Frustrated array of π junctions on the ruby lattice: moment bootstrap

On the infinite ruby lattice (the 3.4.6.4 tiling), each site has a phase θ and an integer charge n = −i∂/∂θ. A site has 2 hexagon bonds and 2 triangle bonds. With θ_ij = θ_i − θ_j,
H = ½ Σ n_i² + 3 Σ_hexagon cos θ_ij + ¾ Σ_triangle cos θ_ij.
Bound the ground-state energy per site, e.

Bounds and proved ranges are rounded outwards (lower ends down, upper ends up). Gaps come from the rounded bounds.

A first lower bound is an uncertainty relation. Let C + iS = −3 Σ_hexagon exp i(θ − θ_j) − ¾ Σ_triangle exp i(θ − θ_j) around a site, so that C² + S² ≤ 225/4. For A = n − i(1/4)S, A†A ≥ 0 reads n² ≥ ¼C − (1/16)S². A site's energy is at least ½n² − ½C ≥ (1/32)C² − (3/8)C − 225/128, so e ≥ −369/128.

Trial states give the upper bounds −2.032 from a mean-field product with |⟨exp iθ⟩| = 0.89 to 0.90; −2.084 from a product of clusters of 3 sites.

The bootstrap works with the moments of a large periodic lattice's ground state, which stays a ground state when averaged over the space group, complex conjugation, the global phase and (θ, n) → (−θ, −n). Let 1 be a neighbour of site 0 across a hexagon bond and 2 be a neighbour across a triangle bond, with a prime for another such neighbour, and average over the choices. Products are Weyl-ordered. Then
e = ½⟨n²⟩ + 3⟨cos(θ₀ − θ₁)⟩ + ¾⟨cos(θ₀ − θ₂)⟩.
Minimizing this under constraints that the ground state obeys gives a lower bound. For any operators O, the matrix ⟨O†O′⟩ is positive (positivity), and ⟨[H, O]⟩ = 0 (stationarity). As no O can lower the energy, the matrix G(O, O′) = ½⟨O†[H, O′] + O′†[H, O]⟩ is positive too (stability). For example,
⟨[H, n₀ exp i(θ₀ − θ₁)]⟩ = 3/2 + (3/2)⟨cos(θ₁ − θ₁′)⟩ + ¾⟨cos(θ₁ − θ₂)⟩ − ⟨n₀n₁ cos(θ₀ − θ₁)⟩ + ⟨n₀² cos(θ₀ − θ₁)⟩ − (3/2)⟨cos(2θ₀ − 2θ₁)⟩ − (3/2)⟨cos(2θ₀ − θ₁ − θ₁′)⟩ − ¾⟨cos(2θ₀ − θ₁ − θ₂)⟩ = 0
⟨[H, n₀ exp i(θ₀ − θ₂)]⟩ = 3/8 + 3⟨cos(θ₁ − θ₂)⟩ + (3/8)⟨cos(θ₂ − θ₂′)⟩ − ⟨n₀n₂ cos(θ₀ − θ₂)⟩ + ⟨n₀² cos(θ₀ − θ₂)⟩ − (3/8)⟨cos(2θ₀ − 2θ₂)⟩ − 3⟨cos(2θ₀ − θ₁ − θ₂)⟩ − (3/8)⟨cos(2θ₀ − θ₂ − θ₂′)⟩ = 0
G(n, n) = −3⟨cos(θ₀ − θ₁)⟩ − ¾⟨cos(θ₀ − θ₂)⟩
G(exp(iθ), exp(iθ)) = 1/2
G(n exp(iθ), n exp(iθ)) = 1/8 + (3/2)⟨n²⟩ − 3⟨cos(θ₀ − θ₁)⟩ − ¾⟨cos(θ₀ − θ₂)⟩
G(exp(iθ), n exp(iθ)) = 1/4 + ⟨n²⟩

The first rung is positivity for the operators 1, n₀, and n_j and exp ±iθ_0j for the 4 neighbours j of site 0. Later rungs add stationarity and stability, which grow with the moments in use, and these groups of operators (not counting any that the first rung has):
phases (25 operators): exp iθ within three steps
far (30 operators): n and exp iθ_ij on bonds with an end within one step
two-step (28 operators): exp iθ_ik for two-step paths ijk that contain site 0
doubles (44 operators): exp 2iθ_ij on bonds at site 0, and exp ±i(θ_ji + θ_jk) for paths ijk that contain site 0
kicks (26 operators): exp iθ_i times 1, n_i, n_j or exp iθ_ij on the same bonds
currents (16 operators): n_i exp ±iθ_ij there
Each dual certificate is checked in interval arithmetic. Its residual is controlled by a priori bounds from ⟨n²⟩ ≤ 7.6, which holds because e is at most the energy of n = 0.

Each row keeps the earlier constraints. Where there was a choice, the first column shows the gap that each candidate would leave, and the best was taken. Gaps to −2.084 are relative to the best trial state's gain over the state n = 0, which is 2.084.
gap if added | added | moments | largest matrix | e ≥ | gap | seconds (other candidates excluded)
– | first rung | 17 | 14 | −2.414 | 16% | 0.02
phases 16%, far 14%, two-step 13%, doubles 11%, kicks 12%, currents 12%, stationarity 16%, stability 16% | doubles | 219 | 58 | −2.318 | 11% | 0.08
phases 11%, far 9.2%, two-step 10%, kicks 11%, currents 10%, stationarity 11%, stability 11% | far | 383 | 88 | −2.276 | 9.2% | 0.3
phases 9.2%, two-step 8.9%, kicks 9.2%, currents 8.5%, stationarity 9.2%, stability 9.2% | currents | 447 | 104 | −2.261 | 8.5% | 0.4
phases 8.5%, two-step 8.4%, kicks 8.5%, stationarity 8.4%, stability 8.3% | stability | 936 | 104 | −2.258 | 8.3% | 2
phases 8.3%, two-step 8.3%, kicks 8.3%, stationarity 8.3% | two-step | 1184 | 130 | −2.256 | 8.3% | 3
phases 8.3%, kicks 8.3%, stationarity 8.2% | stationarity | 1184 | 130 | −2.255 | 8.2% | 3
phases 8.2%, kicks 8.2% | phases | 1199 | 130 | −2.255 | 8.2% | 3
– | kicks | 1445 | 130 | −2.255 | 8.2% | 5
The last rung has 148 stationarity equations. Its gap is 8.8% without far, 8.6% without currents, 8.5% without doubles, 8.3% without stability, 8.3% without two-step, 8.3% without stationarity and still 8.2% without phases or without kicks.

Some optimal moments of the first and last rungs follow. They are uncertified, and quantities at an optimum use their unrounded values. Extremizing a moment on the last rung, with the energy held below the best trial state's, proves a range for it. A dash marks a first-rung moment that isn't in e, or a range that wasn't calculated.
moment | first rung | last rung | proved range
⟨n²⟩ | 0.84 | 1.06 | 0.91 to 1.17
⟨cos(θ₀ − θ₁)⟩ | −0.837 | −0.830 | −0.833 to −0.753
⟨cos(θ₀ − θ₂)⟩ | −0.43 | −0.39 | −0.41 to −0.14
⟨n₀n₁⟩ | – | −0.337 | –
⟨cos(2θ₀ − 2θ₁)⟩ | – | 0.475 | –
At the last optimum, G(exp(iθ), n exp(iθ))² ≤ G(exp(iθ), exp(iθ)) G(n exp(iθ), n exp(iθ)) reads 1.31² ≤ 0.500 × 4.50. In all, −2.255 ≤ e ≤ −2.084. Fitted to the last rung's moments, the operator A ≈ n₀ + 1.15i Σ_hexagon sin θ_0j + 0.47i Σ_triangle sin θ_0j + 0.16i Σ_hexagon sin 2θ_0j + 0.098i Σ_triangle sin 2θ_0j has ⟨A†A⟩ = 0.036 before rounding, against 1.1 for its first term alone, so its square is a nearly tight constraint.

With doubles, far, currents, stability and two-step added, at other Josephson couplings:
factor | e ≥ | trial state's e | ⟨n²⟩
1/4 | −0.330 | −0.267 | 0.20 to 0.65
1/2 | −0.920 | −0.825 | 0.44 to 0.96
2 | −5.14 | −4.83 | 1.21 to 2.24
4 | −11.19 | −10.55 | 1.82 to 3.60